Seven quantum particles joined as a network of 13 bonds: bounds from springs

Seven distinguishable particles of mass 1, except that numbers 4 and 7 have mass 4, move in the two-dimensional continuum at zero total momentum. They are bonded along 12, 13, 16, 23, 26, 34, 35, 36, 45, 47, 56, 57, 67, and H = Σpᵢ²/2mᵢ + Σ_bonds v(r), with ħ = 1. Bound the ground-state energy E for v = −1/r and v = r³.

Bounds are rounded outwards (lower ones down, upper ones up), and the constants in their formulas in the safe direction; error margins can move even an exact value by one in its last digit. Percentages come from the printed numbers.

If the kinetic energy is at least Σap², with each p conjugate to its bond, then E is at least the sum of the lowest levels e(a) of ap² + v. The naive split divides each particle's 1/2m equally among its bonds. Any springs kr²/2 on the bonds give a split that wastes nothing: if their ground state has ⟨r²⟩ = D on a bond, then a = kD²/2 and p = Σₗ⟨rₗ·r⟩pₗ/⟨r²⟩ (optimized Hall–Post). In the tables D, a and e are rounded down in turn, and sums count each bond of a row. For k = 1 the normal modes' z = ω² solve (z − 4)(z − 6)(4z² − 18z + 13)(4z² − 28z + 23) = 0, and are 0.904, 0.950, 3.60, 4, 6, 6.05, so Σω = ΣD ≈ 10.73.
bonds | naive a | D | a
12 | 1/6 + 1/6 = 1/3 | 0.999999 | 0.499999
13, 16, 23, 26 | 1/6 + 1/10 = 4/15 | 0.934641 | 0.436776
34, 67 | 1/10 + 1/24 = 17/120 | 0.720132 | 0.259295
35, 56 | 1/10 + 1/8 = 9/40 | 0.888765 | 0.394951
36 | 1/10 + 1/10 = 1/5 | 0.825171 | 0.340453
45, 57 | 1/24 + 1/8 = 1/6 | 0.719817 | 0.259068
47 | 1/24 + 1/24 = 1/12 | 0.509851 | 0.129974

For v = −1/r, scaling gives e(a) = −1/a. The best springs obey k ∝ 1/D^(3/2), solved by iteration (0.06 s) and rounded.
bond | naive e | e at k = 1 | tuned k | D | a | e
12 | −3.000 | −2.001 | 0.087 | 3.1862 | 0.4416 | −2.265
13 (×4) | −3.750 | −2.290 | 0.11 | 2.6934 | 0.3989 | −2.507
34 (×2) | −7.059 | −3.857 | 0.29 | 1.4196 | 0.2922 | −3.423
35 (×2) | −4.445 | −2.532 | 0.19 | 1.9015 | 0.3434 | −2.913
36 | −5.000 | −2.938 | 0.18 | 1.9630 | 0.3468 | −2.884
45 (×2) | −6.000 | −3.860 | 0.36 | 1.2279 | 0.2713 | −3.686
47 | −12.000 | −7.694 | 1 | 0.6218 | 0.1933 | −5.174
Summing over bonds gives E ≥ −70.008 (naive), −42.291 (k = 1) and −40.395 (tuned k). Parabolas α + 17.2 kr²/2 that touch v lie above it, so envelope theory gives Σα + Σω ≤ −30.281 + 4.868 × √17.2, and E ≤ −10.092. A Gaussian with variances sD has ⟨H⟩ ≤ 1.2170/s − 12.424/√s, so E ≤ −31.708 at s = 0.0384. Write it as exp(−ρ²/4s). Any function of this hyperradius ρ sees at most −0.40567∇² − 40.281/ρ in 12 dimensions, the operator that reproduces those terms, so E ≤ −33.055.
Thus −40.395 ≤ E ≤ −33.055. Relative to the best upper bound, the three splits fall short by 112%, 28% and 22%, and the envelope misses by 69%. Tuning the springs closes 21% of the gap left at k = 1.

For v = r³, scaling gives e(a) ≥ 2.18746 a^(3/5). The best springs obey k ∝ √D, solved by iteration (0.06 s) and rounded.
bond | naive e | e at k = 1 | tuned k | D | a | e
12 | 1.131 | 1.44318 | 1 | 1.007585 | 0.507613 | 1.45632
13 (×4) | 0.989 | 1.33074 | 0.97 | 0.951723 | 0.439301 | 1.33535
34 (×2) | 0.677 | 0.97323 | 0.87 | 0.764068 | 0.253952 | 0.96114
35 (×2) | 0.893 | 1.25275 | 0.96 | 0.920892 | 0.407060 | 1.27566
36 | 0.832 | 1.14597 | 0.92 | 0.852987 | 0.334689 | 1.13429
45 (×2) | 0.746 | 0.97272 | 0.87 | 0.768425 | 0.256857 | 0.96773
47 | 0.492 | 0.64306 | 0.75 | 0.566592 | 0.120384 | 0.61415
Summing over bonds gives E ≥ 11.043 (naive), 14.95257 (k = 1) and 14.95522 (tuned k). Parabolas α + 2.42 kr²/2 that touch v lie below it, so envelope theory gives Σα + Σω ≥ −2.692 + 10.344 × √2.42, and E ≥ 13.399. A Gaussian with variances sD has ⟨H⟩ ≤ 2.5862/s + 39.066 s^(3/2), so E ≤ 15.018 at s = 0.287. Functions of its hyperradius see at most −0.86207∇² + 0.88574 ρ³ in 12 dimensions, so E ≤ 15.000.
Thus 14.95522 ≤ E ≤ 15.000. Relative to the best upper bound, the three splits fall short by 26%, 0.32% and 0.30%, and the envelope misses by 11%. Tuning the springs closes 6% of the gap left at k = 1.